Quenched free energy of a disordered hard-core gas on a chain

No two neighbouring sites of an infinite chain may both be occupied. A step adds a site, with weight u if occupied or v if empty. Steps are independently of type A with (u, v) = (3, 6) or B with (u, v) = (1, 1), equally likely. Bound γ = lim ⟨ln Z⟩/N = −βf per step.

Bounds are rounded outwards (lower ones down, upper ones up), and the gaps between them come from the printed numbers.

The state is the last site, empty or occupied. From the old state (row) to the new (column), the transfer matrices are A = [6 3; 6 0] and B = [1 1; 1 0].

By Jensen, averaging Z itself bounds γ from above: (1/2)A + (1/2)B = [7 4; 7 0]/2 has the characteristic polynomial 2λ² − 7λ − 14 and top eigenvalue (7 + √161)/4 ≈ 4.9221, so γ ≤ 1.5938. Multiplying each type's matrix by some c > 0 only adds ⟨ln c⟩ to γ, but can improve this annealed bound (Morita). Annealing shifts the types' frequencies to 0.833 and 0.167, and c = (1, 5) counters that. It gives [11 8; 11 0]/2, with eigenvalue (11 + √473)/4 ≈ 8.1871, and subtracting (1/2) ln 5 leaves γ ≤ 1.2979. Such weights on runs of 2, 3 and 4 steps give 1.2977983, 1.2977957 and 1.2977954. From below, ln Z is convex in the entries' logarithms, so each entry may be replaced by its geometric mean: [2.44949 1.73205; 2.44949 0] has eigenvalue 3.6211, and γ ≥ 1.2867.

End the product of matrices with the column e = (3, 2), which doesn't change γ. A step M after the k steps W multiplies Z by a weighted mean of the ratios of WMe's components to We's, whatever came earlier. So the mean logarithms of the least and greatest ratio bound γ.
k = 0: Ae = (24, 18): 8 to 9; Be = (5, 3): 3/2 to 5/3. So (1/2) ln 8 + (1/2) ln(3/2) ≤ γ ≤ (1/2) ln 9 + (1/2) ln(5/3), or 1.242 ≤ γ ≤ 1.355.
k = 1: AAe = (198, 144): 8 to 33/4; ABe = (39, 30): 13/8 to 5/3; BAe = (42, 24): 8 to 42/5; BBe = (8, 5): 8/5 to 5/3. So (1/2) ln 8 + (1/4) ln(13/8) + (1/4) ln(8/5) ≤ γ ≤ (1/4) ln(33/4) + (1/2) ln(5/3) + (1/4) ln(42/5), or 1.278 ≤ γ ≤ 1.316.
k = 2: AAAe = (1620, 1188): 90/11 to 33/4; AABe = (324, 234): 13/8 to 18/11; ABAe = (324, 252): 108/13 to 42/5; ABBe = (63, 48): 8/5 to 21/13; BAAe = (342, 198): 57/7 to 33/4; BABe = (69, 39): 13/8 to 23/14; BBAe = (66, 42): 33/4 to 42/5; BBBe = (13, 8): 8/5 to 13/8. So 1.292 ≤ γ ≤ 1.304.
k = 3: AAAAe = (13284, 9720): 90/11 to 41/5; AAABe = (2646, 1944): 49/30 to 18/11; AABAe = (2700, 1944): 108/13 to 25/3; AABBe = (522, 378): 29/18 to 21/13; ABAAe = (2646, 2052): 57/7 to 49/6; ABABe = (531, 414): 59/36 to 23/14; ABBAe = (522, 396): 33/4 to 58/7; ABBBe = (102, 78): 34/21 to 13/8; BAAAe = (2808, 1620): 90/11 to 156/19; BAABe = (558, 324): 31/19 to 18/11; BABAe = (576, 324): 108/13 to 192/23; BABBe = (111, 63): 37/23 to 21/13; BBAAe = (540, 342): 57/7 to 90/11; BBABe = (108, 69): 18/11 to 23/14; BBBAe = (108, 66): 33/4 to 108/13; BBBBe = (21, 13): 21/13 to 13/8. So 1.2958 ≤ γ ≤ 1.2996.

Gaps are relative to the plain annealed bound's excess over the last row's midpoint, 0.296.
k | sequences | γ ≥ | γ ≤ | gap | time
3 | 16 | 1.2958 | 1.2996 | 1.3% | <0.01 s
4 | 32 | 1.2972 | 1.2985 | 0.44% | <0.01 s
5 | 64 | 1.29759 | 1.29799 | 0.14% | <0.01 s
6 | 128 | 1.29773 | 1.29787 | 0.047% | <0.01 s
7 | 256 | 1.297774 | 1.297815 | 0.014% | <0.01 s
8 | 512 | 1.297789 | 1.297803 | 0.0047% | <0.01 s
10 | 2,048 | 1.2977946 | 1.2977960 | 0.00047% | 0.01 s
12 | 8,192 | 1.29779521 | 1.29779536 | 5.1×10⁻⁵% | 0.05 s

The periodic chain AB = [9 6; 6 6] grows at 1.3081 per step, above γ. Long pure stretches, with eigenvalues 3 + 3√3 and (1 + √5)/2, give 1.2924, below γ.